He⁺ in a hard sphere with a cubic field and a field gradient

In atomic units and without spin, H = ½p² − 2/r + 8(x⁴ + y⁴ + z⁴ − 3x²y² − 3y²z² − 3z²x²) − 3(2z² − x² − y²) in the continuum ball r < 1, with ψ = 0 at its wall. Enclose E, the lowest level with L_z ≡ 0 mod 4, even parity in y and even parity in z. Levels are counted within that sector.

Bounds are rounded outwards (lower ones and floors down, upper ones up). Gaps come from the printed numbers.

Split off U = 8(x⁴ + y⁴ + z⁴ − 3x²y² − 3y²z² − 3z²x²) − 3(2z² − x² − y²), which is at least −16/3 − 6 = −34/3 in the ball. The rest separates, and local energies bound its first levels:
level | orbital (m) | at least | with U = −34/3
1 | 1s | −0.51 | −11.85
2 | 3d (0) | 13.31 | 1.97
3 | 2s | 13.31 | 1.97
4 | 5g (0) | 30.58 | 19.24

Try f = (1 − r)Y(0, 0), where Y(ℓ, m) are normalized spherical harmonics with Condon–Shortley signs, taken real and going as cos mφ.
  (x⁴ + y⁴ + z⁴ − 3x²y² − 3y²z² − 3z²x²)Y(0, 0) = r⁴[(√35/21)Y(4, 4) + (1/3)Y(4, 0)], and ⟨r⁴⟩ = 5/42.
  (2z² − x² − y²)Y(0, 0) = r²[(2√5/5)Y(2, 0)], and ⟨r²⟩ = 2/7.
With ⟨½p²⟩ = 5 and ⟨1/r⟩ = 5/2, E ≤ 5 − 5 ≤ 0.00, and the variance is 11.28. Temple's bound E ≥ ⟨H⟩ − variance/(ρ − ⟨H⟩) needs a floor ρ under level 2 but above ⟨H⟩, and 1.97 is one.

To raise it, replace U by sU − (34/3)(1 − s), so that every level rises with s. A floor ρ for one level then stays valid at larger s. There, each negative root of (H − ρ)v = μ(H − ρ)²v in a basis gives a floor ρ + 1/μ for one of the levels below (Lehmann). With 100 polynomials, and each s chosen beforehand from their Ritz values:
s | floor used | new floors, from level 1 | seconds, given the matrices
1 | 19.24 for level 4 | −0.55, 12.27, 14.02 | 0.006
With ρ = 12.27 as the floor for level 2, the single function f gives about 0.000 − 11.28/12.27, so E ≥ −0.92. Four orthogonal functions, each normalized, do better:
function | row of H | row of H² | coefficient
(1 − r)Y(0, 0) | 0, 2.646, −0.926, 0 | 11.283, 54.467, −17.100, −9.860 | 50
(1 − r)(r − 1/2)Y(0, 0) | 2.646, 14.000, −0.980, −0.677 | 54.467, 324.526, −40.002, −57.597 | −7
r²(1 − r)Y(2, 0) | −0.926, −0.980, 14.799, 7.338 | −17.100, −40.002, 362.971, 814.201 | 5
r²(1 − r)(r − 7/10)Y(2, 0) | 0, −0.677, 7.338, 44.403 | −9.860, −57.597, 814.201, 3694.942 | −1
That mixture has ⟨H⟩ ≈ −1229.08/2575 ≈ −0.477, ⟨H²⟩ ≈ 5039.363/2575 ≈ 1.957 and variance 1.73, so −0.62 ≤ E ≤ −0.47.

Lehmann's lower bound is Temple's for the best mixture. Here it and Ritz's upper bound use polynomials in r, x, y and z that vanish at the wall, and Δ ≈ 12.8 is the distance to level 2.
degree | functions | Lehmann from 1.97 | Lehmann from 12.27 | Ritz | gap/Δ | seconds, given the matrices
1 | 1 | −5.8 | −0.92 | 0.01 | 0.073 | 0.004
2 | 2 | −1.24 | −0.63 | −0.48 | 0.012 | 0.005
3 | 4 | −0.73 | −0.558 | −0.535 | 0.0018 | 0.003
4 | 6 | −0.619 | −0.556 | −0.540 | 0.0013 | 0.004
5 | 10 | −0.580 | −0.5516 | −0.5459 | 4.5e-4 | 0.004
7 | 20 | −0.54742 | −0.546850 | −0.546787 | 4.9e-6 | 0.005
9 | 35 | −0.546827 | −0.5468037 | −0.5467983 | 4.2e-7 | 0.005

The best function has ⟨x⁴ + y⁴ + z⁴ − 3x²y² − 3y²z² − 3z²x²⟩ ≈ −0.00143 (f has 0) and ⟨2z² − x² − y²⟩ ≈ 0.0273 (f has 0), and its largest weights are 0.9969 on Y(0, 0), 0.0029 on Y(2, 0), 1.1e-4 on Y(4, 0), 7.3e-5 on Y(4, 4) and 6.4e-7 on Y(6, 0) (uncertified).

Scaling the applied fields:
factor | steps in s | level 2's floor before | after | lower | upper
0.1 | 0 | 12.17 | 12.17 | −0.5005 | −0.5004
0.3 | 1 | 9.91 | 12.99 | −0.5043 | −0.5042
0.7 | 1 | 5.37 | 12.58 | −0.5230 | −0.5229
1 | 1 | 1.97 | 12.27 | −0.5469 | −0.5467
1.3 | 1 | −1.43 | 11.97 | −0.5791 | −0.5790